N-representability conditions beyond T1 and T2: 5 electrons in 5 orbitals of the thioformyl radical with its C–S bond stretched to 2.80 Å

The thioformyl radical (CHS, SMILES [CH]=S), with its C–S bond stretched from 1.56 to 2.80 Å. It lies in the xy plane. We keep 5 electrons in 5 localized ROHF/6-31G orbitals of the doublet, and freeze the other 18. Filled in the mean field: 1 = sp(C), 2 = p(S). Half filled: 3 = p(C). Empty: 4 = p′(S), 5 = pz(C).

H = Σ h_pq E_pq + ½ Σ (pq|rs)(E_pq E_rs − δ_qr E_ps), where E_pq = a_p†a_q + b_p†b_q, and a and b annihilate up and down electrons. Our bounds are for this finite model, defined by these rounded integrals, with h_pq = h_qp, (pq|rs) = (qp|rs) = (rs|pq) and all others zero. All energies are in millihartree.
h11 = −2110, h22 = −1440, h33 = −1784, h44 = −1507, h55 = −1798, h12 = 3, h13 = 17, h14 = 84, h23 = −28, h24 = −1, h34 = −28
(11|11) = 612, (11|22) = 210, (11|33) = 520, (11|44) = 267, (11|55) = 541, (22|22) = 467, (22|33) = 188, (22|44) = 407, (22|55) = 180, (33|33) = 563, (33|44) = 236, (33|55) = 523, (44|44) = 452, (44|55) = 229, (55|55) = 606
(12|12) = 1, (13|13) = 88, (14|14) = 32, (15|15) = 91, (23|23) = 3, (24|24) = 25, (34|34) = 23, (35|35) = 30, (45|45) = 5
(11|13) = 4, (11|14) = −87, (11|23) = 15, (11|24) = 3, (11|34) = 52, (22|12) = −1, (22|13) = −26, (22|14) = 36, (22|23) = −16, (22|24) = −3, (22|34) = −37, (33|12) = −1, (33|13) = 30, (33|14) = −65, (33|23) = 18, (33|24) = 2, (33|34) = 65, (44|12) = −1, (44|13) = −33, (44|14) = 30, (44|23) = −10, (44|24) = −2, (44|34) = −34, (55|12) = −1, (55|13) = 16, (55|14) = −77, (55|23) = 16, (55|24) = 2, (55|34) = 61
(12|13) = 5, (12|14) = 1, (12|23) = −1, (12|24) = 5, (12|34) = −1, (13|14) = 6, (13|24) = 2, (13|34) = −4, (14|23) = −5, (14|24) = −1, (14|34) = −22, (15|35) = 9, (15|45) = −17, (23|24) = −4, (23|34) = 5, (25|35) = 1, (35|45) = 4

We want a narrow window on the energy E of the lowest doublet. What should we reach for if even the three-index conditions T1 and T2 aren't enough? The variational 2-RDM (two-electron reduced density matrix) lower bound, or bootstrap, is a semidefinite program. Its unknowns are the one- and two-body moments (expectation values), and it minimizes ⟨H⟩ under conditions that the true state meets. The moments that it finds, the minimizer, need not be those of any state. They can be taken real, and averaged over spin rotations and the changes of orbitals' signs that leave H unchanged. For an open shell, averaging over rotations makes the program smaller but the bound weaker. We start with the sum rules ⟨N⟩ = 5, ⟨E_pq N⟩ = 5⟨E_pq⟩ and ⟨S²⟩ = ¾, and with ⟨O†O⟩ ≥ 0 for every O that removes two electrons (the P condition), adds two (Q) or moves one (G). Once we have added the three-index conditions, we set a target for the gap. At each step we try several further conditions, and keep the cheapest that meets the target, or else the cheapest that gains at least two thirds as much as the best.

For orbital 1, say, α1 = a1†a1, β1 = b1†b1, α1′ = 1 − α1, n1 = E11, q1 = n1 − 1, S1 is its spin, and z1 and s1 project on zero and single occupation. A configuration lists the number of electrons in each orbital. The upper bound comes from a trial state, here the lowest doublet eigenvector, at −5718.166. Its main configurations, with their weights rounded down, are 21110 78.9%, 21200 13.9%, 01112 2.1%, 22100 1.6%, 22010 1.2%, 11210 0.59%. Numbers are computed in floating point unless they are called proved. Proved bounds are rounded outwards. Unproved energies and gains can be off by 1 in their last digit, as we round them so that they add up. Working uses the printed numbers, an expectation value given without working uses the unrounded moments, and a 0 may be a small number rounded.

P, Q and G give −5734.811, which leaves a gap of 16.645. We show a few of the moments, rounded, in units of 10⁻³. We mostly pick ones that differ a lot from the trial state's, or that a test below depends on.
moment | meaning | trial state | minimizer
n5 | electrons in pz(C) | 60 | 407
q3 | excess electrons in p(C) | 134 | −120
z1 | sp(C) empty | 26 | 66
S1·S4 | spin correlation of sp(C) and p′(S) | −5 | −54
S2·S5 | spin correlation of p(S) and pz(C) | 0 | −246
E41 | an electron from sp(C) to p′(S) | 16 | 128
E31² | a pair from sp(C) to p(C) | 2 | −113
Against the trial state, the minimizer changes the terms of H that move no electrons by +24.11. Among the others, it saves most on moving an electron from sp(C) to p′(S) (−28.63), then a pair from sp(C) to p(C) (−10.12).

Erdahl's T1 condition is ⟨O†O + OO†⟩ ≥ 0 for any sum O of products of three annihilators. The three-body terms cancel. T2 is like T1, but for products of a creator followed by two annihilators. The negative eigenvalues of the whole T1 matrix, over spin orbitals, add up to −824 in those units, with most weight on products of the orbitals 135 (14%), 245 (10%), 125 (10%) and 134 (7%). Those of T2 add up to −2861, led by 1†14 (7%), 1†13 (6%), 3†34 (5%) and 1†12 (4%).

To find the numbered tests, we scan thousands of simple inequalities at the minimizer, and pick a few that it breaks, favouring short ones with a large estimated gain. For contrast, we sometimes add one that it meets.

(1) W = S1·S4 − S1·S3 vanishes unless sp(C) has an unpaired electron. If only orbital 4 has one too, W ≥ −¾, and if only 3 has, W ≥ −¼. If both have, W is 0 in the quartet and ±½√3 in the doublets. So, rounding down, W ≥ −⅞ s1.
⟨⅞ s1 + S1·S4 − S1·S3⟩ = ⅞(28) + (−54) − 20 = −49.5, which is impossible. The trial state gives 9.

(2) X = β1′ + α4 − α1′ takes integer values, so X(X − 1) ≥ 0.
⟨½X(X − 1)⟩ = ⟨α1′ − α1′β1′ − α1′α4 + β1′α4⟩ = 80 − 66 − 67 + 31 = −22, which is impossible. The trial state gives 2.9.

T2′ extends T2 by letting each of its two squares add its own single annihilators, on any of the same orbitals, to O.
Adding all of T1, which costs 875, leaves 5.132. Adding all of T2′ as well, which costs 10455, leaves 1.129.

Step 1. Together they give −5719.295, which leaves a gap of 1.129. We set a target of 0.07. The unit is now 10⁻⁴.
moment | meaning | trial state | minimizer
n5 | electrons in pz(C) | 599 | 1220
q3 | excess electrons in p(C) | 1337 | 862
S2·S5 | spin correlation of p(S) and pz(C) | 0 | −347
E41 | an electron from sp(C) to p′(S) | 160 | 389
E31² | a pair from sp(C) to p(C) | 23 | −114
Against the trial state, the minimizer changes the terms of H that move no electrons by +2.03. Among the others, it saves most on moving an electron from sp(C) to p′(S) (−4.50).

(3) The spin of sp(C) can't pair fully with p(S) and p′(S) at once. They have spin j ≤ 1, and its product with a spin ½ is at least −(j + 1)/2. So S1·(S2 + S4) ≥ −s1.
⟨s1 + S1·S2 + S1·S4⟩ = 282 + (−101) + (−147) = 34, so it holds. The trial state gives 59.

We can ask that a few orbitals have a positive reduced density matrix, with only the electron numbers and spins that the other orbitals can complete. Its higher moments are new unknowns, shared with any other condition on those orbitals. Three-positivity is ⟨O†O⟩ ≥ 0 for every O with terms of degree one and three, with the three-body moments as new unknowns.
A condition's cost is its number of Lagrange multipliers: one for an equation or inequality, and r(r + 1)/2 for each spin block with r rows, which makes 1000 for P, Q and G. Its least eigenvalue is that of its matrix at the current minimizer, in the moments' units, with a row for each distinct product of operators. Its gain is the rise in the bound when we add it and solve again. A density matrix has a row for each allowed state. Higher moments are chosen to make the least eigenvalue as large as possible, even where kept conditions share them.
To search for good orbitals for a type and size of condition, we find its least eigenvalue on up to 20 sets, and try those where it is lowest. Other candidates may just take the orbitals of a numbered test.
condition | cost | least eigenvalue | gain
density matrix of {1,3,4} | 103 | −0.73 | 0.089
density matrix of {1,2,3,4} | 750 | −0.98 | 1.051
density matrix of {1,2,4,5} | 750 | −0.89 | 0.181
density matrix of {1,3,4,5} | 750 | −1.0 | 0.816
density matrices of all triples | 1030 | −0.95 | 0.239
three-positivity on {1,2,3,4} | 5732 | −13 | 0.751
We keep the density matrix of {1,2,3,4}, and the gap falls to 0.078.

Step 2. The unit is now 10⁻⁵.
moment | meaning | trial state | minimizer
n5 | electrons in pz(C) | 5994 | 6556
S2·S5 | spin correlation of p(S) and pz(C) | 0 | −205
S4·S5 | spin correlation of p′(S) and pz(C) | 0 | −271
E41 | an electron from sp(C) to p′(S) | 1600 | 1783
E31² | a pair from sp(C) to p(C) | 235 | 127

The Brillouin conditions are ⟨[H, E_pq]⟩ = 0, which holds in any eigenstate.
condition | cost | least eigenvalue | gain
Brillouin conditions | 10 | – | 0.000
density matrix of {1,4,5} | 103 | −0.11 | 0.001
density matrix of {1,2,4,5} | 750 | −0.98 | 0.038
density matrix of {1,3,4,5} | 750 | −1.6 | 0.073
density matrix of {2,3,4,5} | 750 | −0.32 | 0.013
three-positivity on {1,3,4,5} | 5732 | −24 | 0.063
We keep the density matrix of {1,3,4,5}, and the gap falls to 0.005.

These two additions cost 1500, and meet the target. Leaving out each addition in turn would lose 0.308 and 0.073. With our additions but without T2′, the gap would be 0.008. For the member of the multiplet with Sz = S, which S₊ annihilates, instead of the average over rotations, P, Q, G, T1 and T2′ alone would leave 0.341.

For the conditions that we kept, the Lagrange multipliers write H as a constant plus terms with nonnegative expectation values (a sum-of-squares certificate, too long to print). Rounding them and the trial state, checking in exact arithmetic and rounding the result outwards proves −5718.172 ≤ E ≤ −5718.166.
Evaluating the certificate in the trial state shows where the remaining gap is, rounded so as to add up: 0.004 in Q and 0.001 in all of T2′. The other conditions have under 0.001 each.